Squares of differential operators for a quartic dispersion

(a) On the line, with p = −i d/dx, let H = p⁴ + (1/2)x⁴ + (1/2)x². Enclose E₀, the infimum of ⟨H⟩.
(b) As in (a), with H = p⁴ + (1/2)x⁴ + 3x².
(c) As in (a), with H = p⁴ + (1/2)x⁴ + 6x².

Bounds are rounded outwards (lower ones down, upper ones up). Gaps and percentages come from the rounded numbers as printed.

(a) H is real, so take ψ real. Products are reduced by parts: ∫fψψ′ = −½∫f′ψ², ∫fψ′ψ″ = −½∫f′ψ′² and ∫fψψ″ = ∫(½f″ψ² − fψ′²).

The squares
  ‖ψ″ + (1/2)ψ‖² = ⟨p⁴ − p² + 1/4⟩
  (1/2)‖x²ψ − (1/2)ψ‖² = ⟨(1/2)x⁴ − (1/2)x² + 1/8⟩
  ‖ψ′ + xψ‖² = ⟨p² + x² − 1⟩
add up to ⟨H − 5/8⟩, so E₀ ≥ 5/8 = 0.625.

Mixing xψ′ into the squares does better:
  ‖ψ″ + (7/10)x²ψ + (7/6)xψ′ + (2/3)ψ‖² = ⟨p⁴ − (7/180)px²p − (5/2)p² + (49/100)x⁴ − (91/60)x² + 16/15⟩
  (1/100)‖x²ψ + (5/3)xψ′‖² = ⟨(1/36)px²p + (1/100)x⁴ − (1/20)x²⟩
  (1/90)‖xψ′ − ψ‖² = ⟨(1/90)px²p + 1/45⟩
  (5/2)‖ψ′ + (68/75)xψ‖² = ⟨(5/2)p² + (2312/1125)x² − 34/15⟩
  (13/1125)‖xψ‖² = ⟨(13/1125)x²⟩
These add up to ⟨H − 53/45⟩, so E₀ ≥ 53/45 > 1.177.

The state e^(−x²/2) has ⟨p⁴⟩ = 3/4, ⟨x⁴⟩ = 3/4 and ⟨x²⟩ = 1/2, so E₀ ≤ 3/4 + 3/8 + 1/4 = 11/8 = 1.375.

The state (1 − x²/10)e^(−3x²/10) has ⟨p⁴⟩ = 423/820, ⟨x⁴⟩ = 1475/1476 and ⟨x²⟩ = 145/246, so E₀ ≤ 423/820 + 1475/2952 + 145/492 = 19339/14760 < 1.311.

So 1.177 ≤ E₀ ≤ 1.311, a gap of 10% of the height above the least value of H's Weyl symbol (1.28). Numerically (uncertified) E₀ ≈ 1.2781. On the same scale the lower bounds 0.625 and 1.177 miss it by 51% and 7.9%, and the upper bounds 1.375 and 1.311 by 7.6% and 2.6%.

(b) The squares
  ‖ψ″ + (2/3)ψ‖² = ⟨p⁴ − (4/3)p² + 4/9⟩
  (1/2)‖x²ψ‖² = ⟨(1/2)x⁴⟩
  (4/3)‖ψ′ + (3/2)xψ‖² = ⟨(4/3)p² + 3x² − 2⟩
add up to ⟨H − 14/9⟩, so E₀ ≥ 14/9 > 1.555.

Mixing xψ′ into the squares does better:
  ‖ψ″ + (7/10)x²ψ + (7/6)xψ′ + (9/10)ψ‖² = ⟨p⁴ − (7/180)px²p − (89/30)p² + (49/100)x⁴ − (119/100)x² + 29/25⟩
  (1/100)‖x²ψ + (5/3)xψ′ + (1/3)ψ‖² = ⟨(1/36)px²p + (1/100)x⁴ − (13/300)x² − 1/225⟩
  (1/90)‖xψ′ + ψ‖² = ⟨(1/90)px²p⟩
  (89/30)‖ψ′ + (106/89)xψ‖² = ⟨(89/30)p² + (5618/1335)x² − 53/15⟩
  (67/2670)‖xψ‖² = ⟨(67/2670)x²⟩
These add up to ⟨H − 107/45⟩, so E₀ ≥ 107/45 > 2.377.

The state e^(−x²/2) has ⟨p⁴⟩ = 3/4, ⟨x⁴⟩ = 3/4 and ⟨x²⟩ = 1/2, so E₀ ≤ 3/4 + 3/8 + 3/2 = 21/8 = 2.625.

The state (1 + x²/4)e^(−3x²/4) has ⟨p⁴⟩ = 273/304, ⟨x⁴⟩ = 299/513 and ⟨x²⟩ = 77/171, so E₀ ≤ 273/304 + 299/1026 + 77/57 = 20851/8208 < 2.541.

So 2.377 ≤ E₀ ≤ 2.541, a gap of 6.6% of the height above the least value of H's Weyl symbol (2.50). Numerically (uncertified) E₀ ≈ 2.5036. On the same scale the lower bounds 1.555 and 2.377 miss it by 38% and 5.1%, and the upper bounds 2.625 and 2.541 by 4.9% and 1.5%.

(c) The squares
  ‖ψ″ + ψ‖² = ⟨p⁴ − 2p² + 1⟩
  (1/2)‖x²ψ − (1/3)ψ‖² = ⟨(1/2)x⁴ − (1/3)x² + 1/18⟩
  2‖ψ′ + (7/4)xψ‖² = ⟨2p² + (49/8)x² − 7/2⟩
  (5/24)‖xψ‖² = ⟨(5/24)x²⟩
add up to ⟨H − 22/9⟩, so E₀ ≥ 22/9 > 2.444.

Mixing xψ′ into the squares does better:
  ‖ψ″ + (7/10)x²ψ + (23/20)xψ′ + (11/10)ψ‖² = ⟨p⁴ − (31/400)px²p − (67/20)p² + (49/100)x⁴ − (7/8)x² + 269/200⟩
  (1/100)‖x²ψ − (1/2)xψ′ − 2ψ‖² = ⟨(1/400)px²p + (1/100)x⁴ − (1/40)x² + 3/100⟩
  (3/40)‖xψ′ + (1/3)ψ‖² = ⟨(3/40)px²p − 1/60⟩
  (67/20)‖ψ′ + (96/67)xψ‖² = ⟨(67/20)p² + (2304/335)x² − 24/5⟩
  (3/134)‖xψ‖² = ⟨(3/134)x²⟩
These add up to ⟨H − 413/120⟩, so E₀ ≥ 413/120 > 3.441.

The state e^(−3x²/4) has ⟨p⁴⟩ = 27/16, ⟨x⁴⟩ = 1/3 and ⟨x²⟩ = 1/3, so E₀ ≤ 27/16 + 1/6 + 2 = 185/48 < 3.855.

The state (1 − x²/6)e^(−x²/2) has ⟨p⁴⟩ = 235/164, ⟨x⁴⟩ = 59/164 and ⟨x²⟩ = 29/82, so E₀ ≤ 235/164 + 59/328 + 87/41 = 1225/328 < 3.735.

So 3.441 ≤ E₀ ≤ 3.735, a gap of 7.9% of the height above the least value of H's Weyl symbol (3.70). Numerically (uncertified) E₀ ≈ 3.7030. On the same scale the lower bounds 2.444 and 3.441 miss it by 34% and 7.1%, and the upper bounds 3.855 and 3.735 by 4.1% and 0.86%.